Testing whether energies add for a quadratic-plus-sextic potential in three dimensions

(a) A particle in three dimensions has H = −∇² + V with V = r⁶/2 + 9r² (ħ²/2m = 1). E₀ is its lowest energy. The ground state has no node, so work among radial states. Here ∇²ψ = ψ″ + 2ψ′/r, with weight r². Let e₁ and e₂ be the corresponding energies with V replaced by V₁ = r⁶/2 and by V₂ = 9r². Prove or refute the claim E₀ ≥ e₁ + e₂.
(b) A particle in three dimensions has H = −∇² + V with V = r⁶/2 + 9r² (ħ²/2m = 1). E₀ is its lowest energy with angular momentum ℓ = 1. Writing ψ = rYf(r), with Y a spherical harmonic, makes f a radial function in 5 dimensions, with ∇²f = f″ + 4f′/r and weight r⁴. Let e₁ and e₂ be the corresponding energies with V replaced by V₁ = r⁶/2 and by V₂ = 9r². Prove or refute the claim E₀ ≥ e₁ + e₂.

Bounds are rounded outwards (lower ones down, upper ones up). Percentages and bounds on e₁ + e₂ come from the rounded numbers as printed.

(a) Adding the two Hamiltonians counts the kinetic energy twice, so the claim is not automatic. For real W(r), integrating ‖ψ′ + Wψ‖² by parts gives H = A†A + U, with A = d/dr + W and U = V + div W − W², where div W = W′ + 2W/r (it is enough to treat ψ that vanish near r = 0). As A†A ≥ 0, H ≥ inf U, and a number lies under U if the difference can be written with no negative term.

For V₁. With W = ar, U = r⁶/2 − a²r² + 3a, and inf U is largest near a = 1.35. For W = 3r/2,
  div W = 9/2 and W² = 9r²/4
  U = r⁶/2 − 9r²/4 + 9/2
  U − 13/5 = r⁶/2 − 9r²/4 + 19/10 = (1/2)r²(r² − 1)² + (r² − 11/8)² + 3/320 ≥ 0
so e₁ ≥ 13/5 = 2.6.

For V₂. With W = ar, U = (9 − a²)r² + 3a, and inf U is largest near a = 3.00. For W = 3r,
  div W = 9 and W² = 9r²
  U = 9
so e₂ ≥ 9.

For V. The state ψ = e^(−ar²/2) has ⟨rⁿ⁺²⟩/⟨rⁿ⟩ = (n + 3)/(2a), and kinetic energy 3a/2. So ⟨H⟩ = 3a/2 + 105/(16a³) + 27/(2a), which has a minimum near a = 3.21, and a = 3 gives E₀ ≤ 9/2 + 35/144 + 9/2 = 1331/144 < 9.25.

So E₀ ≤ 9.25 < 11.60 ≤ e₁ + e₂, and the claim is false. Numerically (uncertified) e₁ ≈ 3.648, e₂ ≈ 9.000 and E₀ ≈ 9.213, so the sum is off by 37% of the zero-point energy.

(b) For real W(r), integrating ‖f′ + Wf‖² by parts gives H = A†A + U, with A = d/dr + W and U = V + div W − W², where div W = W′ + 4W/r (it is enough to treat f that vanish near r = 0).

For V₁. With W = ar, U = r⁶/2 − a²r² + 5a, and inf U is largest near a = 1.75. For W = 2r,
  div W = 10 and W² = 4r²
  U = r⁶/2 − 4r² + 10
  U − 11/2 = r⁶/2 − 4r² + 9/2 = (1/2)r²(r² − 2)² + 2(r² − 3/2)² ≥ 0
so e₁ ≥ 11/2 = 5.5.

For V₂. With W = ar, U = (9 − a²)r² + 5a, and inf U is largest near a = 3.00. For W = 3r,
  div W = 15 and W² = 9r²
  U = 15
so e₂ ≥ 15.

For V. The state f = e^(−ar²/2) has ⟨rⁿ⁺²⟩/⟨rⁿ⟩ = (n + 5)/(2a), and kinetic energy 5a/2. So ⟨H⟩ = 5a/2 + 315/(16a³) + 45/(2a), which has a minimum near a = 3.34, and a = 3 gives E₀ ≤ 15/2 + 35/48 + 15/2 = 755/48 < 15.73.

So E₀ ≤ 15.73 < 20.50 ≤ e₁ + e₂, and the claim is false. Numerically (uncertified) e₁ ≈ 7.119, e₂ ≈ 15.000 and E₀ ≈ 15.597, so the sum is off by 42% of the height above the bottom of the well.